Choosing moments to bound the energy of pentadienal in the Hubbard model

The molecule is C₅H₆O, with the SMILES C=CC=CC=O. Its six heavy atoms, numbered in that order, have one π orbital each, and the five bonds are 1–2–3–4–5–6. The Hamiltonian is H = −t Σ hᵢⱼ + Σ εᵢnᵢ + U Σ nᵢ↑nᵢ↓, where hᵢⱼ = Σσ (c†ᵢσ cⱼσ + h.c.) hops along a bond. Here t = 1 and U = 2, so energies are in units of t. The site energy εᵢ is −1 on oxygen 6, and 0 elsewhere.

E₀ is the lowest energy of this finite lattice model with six π electrons. Which of 11 families of constraints raise a lower bound on it most cheaply?

Bounds are rounded outwards (lower ones down, upper ones up), and in the table of candidates, shares between 1.5% and 2% are rounded down. Unless stated otherwise, gaps and percentages come from the printed numbers.

The Hückel levels are −1.942, −1.497, −0.709, 0.241, 1.136 and 1.771, so six free electrons close a shell below a gap of 0.950, at a total of −8.30. With the interaction, the best determinant found, which breaks spin symmetry with |n↑ − n↓| up to 0.47, gives E₀ ≤ −5.18167, and a Lanczos vector of spin 0 over 400 determinants gives E₀ ≤ −5.65991. Their difference, 0.47824, serves as the correlation energy.

A ground state makes the matrix ⟨A†B⟩ positive semidefinite for A, B in any list of operators, and has ⟨A†(Σnᵢ − 6)⟩ = 0, so the least ⟨H⟩ under these conditions is a lower bound. The first list has 1, cᵢσ, nᵢ, nᵢ↑nᵢ↓, cᵢ↑cᵢ↓, the spins Sᵢ and their adjoints. Averaging over spin rotations leaves 117 unknown moments, and the bound is −7.98792. No state has the optimal moments found. They make atom 2 empty, single and double with probabilities p₀ = 0.000, p₁ = 1.000 and p₂ = 0.000, for which Cauchy–Schwarz limits √(⟨h₁₂⟩² + ⟨h₂₃⟩²) to √(8p₁)(√p₀ + √p₂) = 0.00, yet they have √(1.742² + 0.967²) = 1.99.

At atom 2 the equations of motion are
  [c₂↑, H] = −c₁↑ − c₃↑ + 2n₂↓c₂↑,
  [n₂↓c₂↑, H] = 2n₂↓c₂↑ − (n₂↓c₁↑ − S⁻₂c₁↓ + c†₁↓c₂↑c₂↓) − (n₂↓c₃↑ − S⁻₂c₃↓ + c†₃↓c₂↑c₂↓).
They suggest some of these 11 candidates, each taken together with adjoints, spin-rotated images and i ↔ j:
- Hubbard operators: nᵢ↓cᵢ↑ on the 6 atoms
- hops: Σσ c†ᵢσ cⱼσ on the 5 bonds
- triplet pairs: cᵢ↑cⱼ↑ on the 5 bonds
- spin-dressed electrons: Sᶻᵢcⱼ↑ + S⁻ᵢcⱼ↓ on the 5 bonds
- charge-dressed electrons: nᵢcⱼ↑ on the 5 bonds
- pair-dressed holes: c†ⱼ↓cᵢ↑cᵢ↓ on the 5 bonds
- exchange operators: Sᵢ·Sⱼ on the 5 bonds
- assisted hops: Σσ (nᵢ,−σ − ½)c†ᵢσ cⱼσ on the 5 bonds
- distant spin dressings: Sᶻᵢcₖ↑ + S⁻ᵢcₖ↓ on the 4 pairs i, k two bonds apart
- distant pairs: cᵢσ cₖσ′ on the 4 pairs i, k two bonds apart
- four-site density matrices: ρ ⪰ 0 on the 3 connected sets of four

Each round tries every candidate left. The table gives the share of the remaining gap that it closes, and in brackets the moments that it adds. Of those that close at least 2% and a third of the round's largest share, the best per added moment is kept. A row ends when its family is kept. We stop after five rounds. Figures for sets whose bounds aren't printed use unrounded values.

candidate | round 1 | round 2 | round 3 | round 4 | round 5
Hubbard operators | 92% (45)
hops | 50% (70) | 0% (60) | 1% (60) | 1% (52) | 0.3% (18)
triplet pairs | 0% (10) | 0% (10) | 0% (10) | 0% (10) | 0% (3)
spin-dressed electrons | 0% (91) | 58% (116)
charge-dressed electrons | 63% (91) | 22% (116) | 28% (168) | 22% (196) | 28% (84)
pair-dressed holes | 61% (82) | 11% (112) | 17% (164) | 12% (194) | 40% (84)
exchange operators | 0% (50) | 0% (50) | <0.1% (50) | 0% (42) | 0% (15)
assisted hops | 51% (187) | 0% (168) | 3% (168) | 1.6% (168) | 7% (48)
distant spin dressings | 0% (66) | 37% (86) | 58% (128)
distant pairs | 0% (36) | 0% (28) | 10% (28) | 0% (26) | 0% (10)
four-site density matrices | 98% (2528) | 89% (2492) | 89% (2412) | 86% (2342)

round | added | moments | largest block | seconds for the kept set | E₀ ≥ | gap/correlation energy
1 | Hubbard operators | 162 | 12 | 0.07 | −5.85599 | 41%
2 | spin-dressed electrons | 278 | 22 | 0.1 | −5.74230 | 17%
3 | distant spin dressings | 406 | 30 | 0.2 | −5.69422 | 7.2%
4 | four-site density matrices | 2748 | 30 | 33 | −5.66458 | 0.98%
5 | pair-dressed holes | 2832 | 40 | 38 | −5.66272 | 0.59%

The spin-dressed electrons work together with the Hubbard operators: they raise the bound by under 0.001 in round 1, but by 0.11369 in round 2. Once the Hubbard operators are in, the gain from four-site density matrices falls from 2.286 to 0.174. Leaving one family out of the final set multiplies its gap by 2.2 (Hubbard operators), 3.8 (spin-dressed electrons), 2.1 (distant spin dressings), 11 (four-site density matrices) and 1.66 (pair-dressed holes).

Here are some uncertified moments of the optima found, beside the trial state's. Spin correlations are left out where the energy needn't fix them yet.

moment | round 1 | round 2 | round 5 | trial state
⟨n₁⟩ | 0.976 | 0.969 | 0.973 | 0.973
⟨n₂⟩ | 0.978 | 0.983 | 0.989 | 0.989
⟨n₃⟩ | 0.959 | 0.953 | 0.950 | 0.950
⟨n₄⟩ | 0.979 | 0.985 | 0.987 | 0.987
⟨n₅⟩ | 0.894 | 0.881 | 0.866 | 0.865
⟨n₆⟩ | 1.213 | 1.229 | 1.236 | 1.237
⟨n₁↑n₁↓⟩ | 0.100 | 0.114 | 0.128 | 0.128
⟨n₂↑n₂↓⟩ | 0.148 | 0.157 | 0.162 | 0.163
⟨n₃↑n₃↓⟩ | 0.124 | 0.135 | 0.147 | 0.147
⟨n₄↑n₄↓⟩ | 0.126 | 0.151 | 0.164 | 0.165
⟨n₅↑n₅↓⟩ | 0.124 | 0.119 | 0.117 | 0.117
⟨n₆↑n₆↓⟩ | 0.260 | 0.282 | 0.297 | 0.298
⟨h₁₂⟩ | 1.510 | 1.552 | 1.592 | 1.597
⟨h₂₃⟩ | 1.028 | 0.966 | 0.901 | 0.897
⟨h₃₄⟩ | 1.324 | 1.394 | 1.461 | 1.463
⟨h₄₅⟩ | 1.014 | 0.977 | 0.922 | 0.918
⟨h₅₆⟩ | 1.531 | 1.544 | 1.580 | 1.584
⟨S₁·S₂⟩ | – | −0.422 | −0.424 | −0.425
⟨S₂·S₃⟩ | – | −0.189 | −0.131 | −0.128
⟨S₃·S₄⟩ | – | −0.351 | −0.344 | −0.343
⟨S₄·S₅⟩ | – | −0.177 | −0.129 | −0.126
⟨S₅·S₆⟩ | – | −0.377 | −0.381 | −0.382

With the multipliers checked in interval arithmetic, the families kept give −5.66272 ≤ E₀ ≤ −5.65991. For other values of U, here is the bracket with the first list and Hubbard operators, and the share of it that one more family closes. Families that would need 1800 moments or more in the original model are left out.

U | 1 | 4 | 8 | 16
E₀ ≤ | −6.827 | −4.127 | −2.774 | −1.922
E₀ ≥ | −6.893 | −4.533 | −3.201 | −2.205
hops | 0% | 0% | 0% | 0%
triplet pairs | 0% | 0% | 0% | 0%
spin-dressed electrons | 60% | 60% | 62% | 64%
charge-dressed electrons | 32% | 22% | 22% | 17%
pair-dressed holes | 14% | 11% | 7% | 2%
exchange operators | 0% | 0% | 0% | 0%
assisted hops | 0% | 0% | 0% | 0%
distant spin dressings | 40% | 33% | 22% | 10%
distant pairs | 0% | 0% | 0% | 0%